Three electrons in a double well, in one dimension

Three electrons (ħ = m = 1) move in the continuum on the whole line, in the potential v(x) = −6/cosh²((x + 1.5)/0.75) − 5/cosh²((x − 1.5)/0.75). They have the softened Coulomb repulsion w(r) = 2/√(r² + 1). E is the lowest doublet.

Bounds, including those on v, orbital energies and Onsager's cost, are rounded outwards (lower ones down, upper ones up). Gaps and the percentage recovered come from the printed numbers.

Cutting the line at ±5 with Neumann conditions can only lower E, and v ≥ −0.003 outside. With one, two or three electrons out there, their repulsion dropped and the rest bounded as below, the energy is at least −6.763 − 0.003 = −6.766, −4.106 − 2 × 0.003 = −4.112 or −3 × 0.003 = −0.009. So a lower bound for |x| < 5 holds on the whole line, up to −6.766.

Inside the cuts, orbitals 1 to 5 have energies of at least −4.106, −3.307, −1.259, −0.731, −0.010. Dropping w gives E ≥ −2 × 4.106 − 3.307 = −11.519.

Onsager: w is positive definite, so the three electrons with countercharges 1.7 and 1.1 at −1.5 and 1.5 have energy ≥ 0, self-terms included. In place of their repulsion, v gains 1.7w(|x + 1.5|) + 1.1w(|x − 1.5|), at a cost of ½(3 + 1.7² + 1.1²)w(0) + 1.87w(3) ≤ 8.283. The new levels inside the cuts give E ≥ −2 × 0.232 − 0.176 − 8.283 = −8.923, recovering 84% of w's effect (about 3.08).

A preliminary trial state gives E ≤ −8.44. Bazley's inequality w ≥ P[P(w + c)⁻¹P]⁻¹P − c holds for any projection P and shift c > 0. If P keeps the orbital products with energy under the cutoff −8.44 + 3c, all others stay at or above −8.44, and a finite matrix gives the bound. Projected singly, the pairs in the orbitals (1,1,2), even or odd under exchange, would trade means for harmonic means:
pair | number | ⟨w⟩ | 1/⟨1/(w + 0.15)⟩ − 0.15
(1,1) even | 1 | 1.788 | 1.755
(1,2) odd | 1.5 | 0.657 − 0.001 ≈ 0.656 | 0.638
(1,2) even | 0.5 | 0.657 + 0.001 ≈ 0.658 | 0.638
First order is about −11.519 + 1.788 + 1.5 × 0.656 + 0.5 × 0.658 ≈ −8.418. The cutoff −7.99 keeps ten doublets and gives −8.468. The best trial state's main configurations in the first eight orbitals have these uncertified weights.
orbitals | energy | in that matrix's lowest state | in the best trial state (hard-wall orbitals)
(1,1,2) | −2 × 4.106 − 3.307 = −11.519 | 0.9934 | 0.9915
(1,1,4) | −2 × 4.106 − 0.731 = −8.943 | 0.0034 | 0.0035
(1,1,3) | −2 × 4.106 − 1.259 = −9.471 | 0.0014 | 0.0014
(1,2,3) | −4.106 − 3.307 − 1.259 = −8.672 | 0.0014 | 0.0013
(1,2,5) | −4.106 − 3.307 − 0.010 = −7.423 | left out | 0.0006
(1,2,4) | −4.106 − 3.307 − 0.731 = −8.144 | 0.0003 | 0.0005
(2,3,3) | −3.307 − 2 × 1.259 = −5.825 | left out | 0.0004
all others | – | 0.0001 | 0.0008

Rayleigh–Ritz with walls at ±5 gives upper bounds, and gaps are relative to w's effect, 3.08.
c | cutoff | Neumann states | lower | upper | gap | time
0.15 | −7.99 | 10 | −8.468 | −8.434 | 1.1% | 30 ms
0.7 | −6.34 | 26 | −8.453 | −8.438 | 0.49% | 30 ms
1.5 | −3.94 | 70 | −8.4450 | −8.4421 | 0.094% | 40 ms
3 | 0.56 | 267 | −8.44327 | −8.44284 | 0.014% | 70 ms
7 | 12.56 | 1307 | −8.442991 | −8.442969 | 0.00071% | 0.99 s
At the fixed cutoff 0.56, c = 0.15 gives −8.44413, c = 1.5 gives −8.44349, c = 3 gives −8.44327 and c = 3.3 gives only the omitted states' 0.56 − 3 × 3.3 = −9.34. Altogether −8.442991 ≤ E ≤ −8.442969.

Other repulsions give:
w | E
0.2/√(r² + 1) | [−11.20764, −11.20762]
0.5/√(r² + 1) | [−10.74388, −10.74385]
1/√(r² + 1) | [−9.97363, −9.97358]
3/√(r² + 1) | [−6.92607, −6.92559]